A particle in a decomino

A · · B
C D E F
G H I J

A to J are unit squares. Bound the lowest eigenvalue λ of the continuum −∇² in the lettered region, with ψ = 0 on its walls. Where is the coarse lower bound's slack?

Bounds are rounded outwards (lower ones down, upper ones up). Gaps come from the printed bounds.

Enlarging the region lowers λ, so the enclosing 4×3 box gives λ ≥ π²(1/16 + 1/9) ≥ 1.713. Rounding it into a disc of the same area 10 also lowers it (Faber–Krahn), so λ ≥ 2.4048²π/10 ≥ 1.816. Along a wall-to-wall chord of length ℓ, the kinetic energy is at least π²/ℓ² per unit probability. Summed over the axis-parallel chords through a point, 1/ℓ² is 1/16 + 1/9 = 25/144 in C, F, G and J; 1/16 + 1/4 = 5/16 in D, E, H and I; 1/9 + 1 = 10/9 in A and B. So λ ≥ 25π²/144 ≥ 1.713.

The inscribed 4×2 rectangle CDEFGHIJ gives λ ≤ 5π²/16 ≤ 3.085. A better trial state mixes the normalized ground states of three rectangles, each extended by zero: u₁ on CDEFGHIJ (4×2, level 3.085), u₂ on ACG (1×3, level 10.97) and u₃ on BFJ (1×3, level 10.97). Where they overlap, (∫uᵢuⱼ, ∫∇uᵢ·∇uⱼ) is (0.194, 0.334) for u₁u₂ and u₁u₃. These are rounded to the safe side, and ψ = 25u₁ + u₂ + u₃ has ∫ψ² ≥ 646.4 and ∫|∇ψ|² ≤ 1983.465, so λ ≤ 3.069.

Hersch's method gives each shared edge its own number p, and adds p∫ψ² over that edge to the energy on one side and −p∫ψ² on the other, which changes nothing in total. Each square then separates into intervals with these Robin coefficients at their ends (∞ at walls), and λ is at least the lowest square's level. The table gives each interval's two coefficients and its ground state, with rounded constants and coordinates measured within the square, and adds up the exact levels, each rounded down.

square | x ends: ground state | y ends: ground state | level ≥
A | (∞, ∞): sin(πx) | (−2.65, ∞): sinh(2.62(1−y)) | 9.869 − 6.876 = 2.993
B | (∞, ∞): sin(πx) | (−2.65, ∞): sinh(2.62(1−y)) | 9.869 − 6.876 = 2.993
C | (∞, −0.45): sin(1.22x) | (0.09, 2.65): sin(1.21(1−y) + 0.43) | 1.479 + 1.475 = 2.954
D | (0.45, 0): cos(0.624(1−x)) | (0.05, ∞): sin(1.60(1−y)) | 0.389 + 2.566 = 2.955
E | (0, 0.45): cos(0.624x) | (0.05, ∞): sin(1.60(1−y)) | 0.389 + 2.566 = 2.955
F | (−0.45, ∞): sin(1.22(1−x)) | (0.09, 2.65): sin(1.21(1−y) + 0.43) | 1.479 + 1.475 = 2.954
G | (∞, −0.76): sin(0.828x) | (∞, −0.09): sin(1.51y) | 0.686 + 2.284 = 2.970
H | (0.76, 0): cos(0.775(1−x)) | (∞, −0.05): sin(1.54y) | 0.601 + 2.366 = 2.967
I | (0, 0.76): cos(0.775x) | (∞, −0.05): sin(1.54y) | 0.601 + 2.366 = 2.967
J | (−0.76, ∞): sin(0.828(1−x)) | (∞, −0.09): sin(1.51y) | 0.686 + 2.284 = 2.970

Hence λ ≥ 2.954, set by C and F. Subdividing tightens this. Each row below uses the optimal p on its grid for the lower bound, and Rayleigh–Ritz with piecewise biquadratic functions for the upper one. Graded parts grow as 1:3:5:… from both ends.

parts per side | numbers p | functions | lower | upper | gap/upper | time
1 | 12 | 25 | 2.962 | 3.045 | 2.7% | 8 ms
2 equal | 64 | 129 | 2.983 | 3.020 | 1.2% | 20 ms
4 equal | 288 | 577 | 2.999 | 3.016 | 0.56% | 40 ms
8 equal | 1216 | 2433 | 3.0072 | 3.0145 | 0.24% | 0.1 s
8 graded | 1216 | 2433 | 3.0104 | 3.0139 | 0.12% | 0.1 s
16 graded | 4992 | 9985 | 3.01270 | 3.01369 | 0.033% | 0.6 s

The certificate's 2.954 closes 95% of the gap between Faber–Krahn's 1.816 and the upper bound 3.01369.

With undivided squares, the best p makes all 10 levels equal, and their Lagrange multipliers act as probabilities. On the best trial state the 10 inequalities have a total slack of 3.01369 − 2.962 ≈ 0.052. The shares, uncertified, are:

square | multiplier | trial probability | slack
D, E (each) | 20.0% | 20.2% | 6.0%
H, I (each) | 19.1% | 19.6% | 0.2%
C, F (each) | 6.2% | 5.5% | 39.0%
G, J (each) | 4.4% | 4.6% | 0.1%
A, B (each) | 0.3% | 0.1% | 4.7%